Completing the square for BeH₂⁵⁺ as an uneven chain

Nuclei 1–3, of charges 4, 1, 1, are fixed on the z axis at 0, 0.5 and 1.5. An electron in ℝ³, at distances r₁, r₂, r₃ from them, has H = −½Δ − 4/r₁ − 1/r₂ − 1/r₃ in atomic units. We bound its ground energy E from below by an inequality that holds point by point.

Bounds are rounded outwards (lower ones down, upper ones up), and the proved floor on W also leaves a small margin. Gaps, and the percentages of them closed, come from the printed numbers.

For any real vector field F, ‖∇ψ + Fψ‖² ≥ 0 shows that E is at least the infimum of W = V + ½div F − ½|F|², V being H's potential. With unit vectors uᵢ pointing away from the nuclei, div uᵢ = 2/rᵢ. So F = 4u₁ + u₂ + u₃ cancels V exactly, but reaches |F| = 6 far away and proves only E ≥ −18.

The point group is C∞v, and no two sites are equivalent. The distances are
site | to 1 | to 2 | to 3
1 | 0 | 0.5 | 1.5
2 | 0.5 | 0 | 1
3 | 1.5 | 1 | 0

Keep those cusps but let F = Σ fᵢuᵢ weaken with tᵢ = rᵢ/(rᵢ + 0.8). Then V + ½div F = Σ [(fᵢ − Zᵢ)/rᵢ + ½uᵢ·∇fᵢ], Zᵢ being the charges. Tuning the coefficients, and then searching among round ones nearby, gives
f₁ = 4 + 1.5t₁ − t₁² + 1.5t₁t₂ − 2t₁t₃,
f₂ = 1 − 6.5t₂ − 3t₂² + 4t₂t₁ + 6t₂t₃,
f₃ = 1 + 0.5t₃ − t₃² − 0.5t₃t₁ − t₃t₂.
Far away every t is 1, so Σ fᵢ = 4 + 1.5 + (−1) = 4.5 and W = −10.125. At some nearer points, in floating point, with W from the two rounded columns before it:
point | all tᵢ | all fᵢ | V + ½div F | ½F² | W
centroid | 0.45 0.17 0.51 | 4.13 0.63 0.79 | −2.908 | 7.878 | −10.786
midway 1–2 | 0.24 0.24 0.61 | 4.10 0.38 0.72 | −3.979 | 4.499 | −8.478
midway 2–3 | 0.56 0.38 0.38 | 4.42 −0.20 0.79 | −3.396 | 5.871 | −9.267
midway 1–3 | 0.48 0.24 0.48 | 4.20 0.43 0.78 | −3.031 | 7.431 | −10.462
0.8 beyond 1, seen from the centroid | 0.50 0.62 0.74 | 4.22 −0.18 0.18 | −0.972 | 8.898 | −9.870
At a nucleus W stays finite, but can depend on the direction of approach: −10.91 ± 0.09 at 1, −8.64 ± 2.43 at 2 and −8.62 ± 1.74 at 3. The lowest value that a search finds is −11.089, at the distances 0.49, 0.56, 1.4 from the nuclei. Points prove nothing between them, so interval arithmetic covers space, up to symmetry, with about 3000 boxes, and proves W ≥ −11.1 in all of them and beyond. Hence E ≥ −11.1.

W is concave in the coefficients, so tuning them is a convex problem. The proved floors below come from unrounded coefficients, tuned with a penalty on their size and a margin far away to spare boxes; the last column is the optimum without those, on sample points and uncertified. If ten million boxes give no proof, the penalty is raised, and the table counts only the last try. Gaps are measured from the top of −10.664 ≤ E ≤ −10.647, which 20 Sturmian shells give in 0.4 s.
terms in fᵢ | coefficients | E ≥ | gap/(−E) | boxes | time | optimum
tᵢ | 3 | −13.5 | 27% | 1000 | 0.6 s | −13.5
up to tᵢ² | 6 | −11.49 | 7.9% | 20000 | 0.5 s | −11.48
up to tᵢ⁴ | 12 | −11.07 | 4.0% | 10000 | 0.6 s | −11.04
up to tᵢ², tᵢtⱼ | 12 | −10.731 | 0.79% | 100000 | 1.2 s | −10.729
up to tᵢ³, tᵢtⱼ | 15 | −10.702 | 0.52% | 200000 | 2.3 s | −10.699
up to tᵢ⁴, tᵢtⱼ, tᵢ²tⱼ, tᵢtⱼ² | 30 | −10.671 | 0.23% | 90000 | 1.8 s | −10.662

From the optimum −11.48, two more powers of tᵢ close 53% of the gap, and the products tᵢtⱼ instead close 90%. Leaving out one product lowers the optimum −10.729 to −11.091 for t₁t₃ (1.5 apart), −10.992 for t₂t₃ (1 apart) and −10.883 for t₁t₂ (0.5 apart).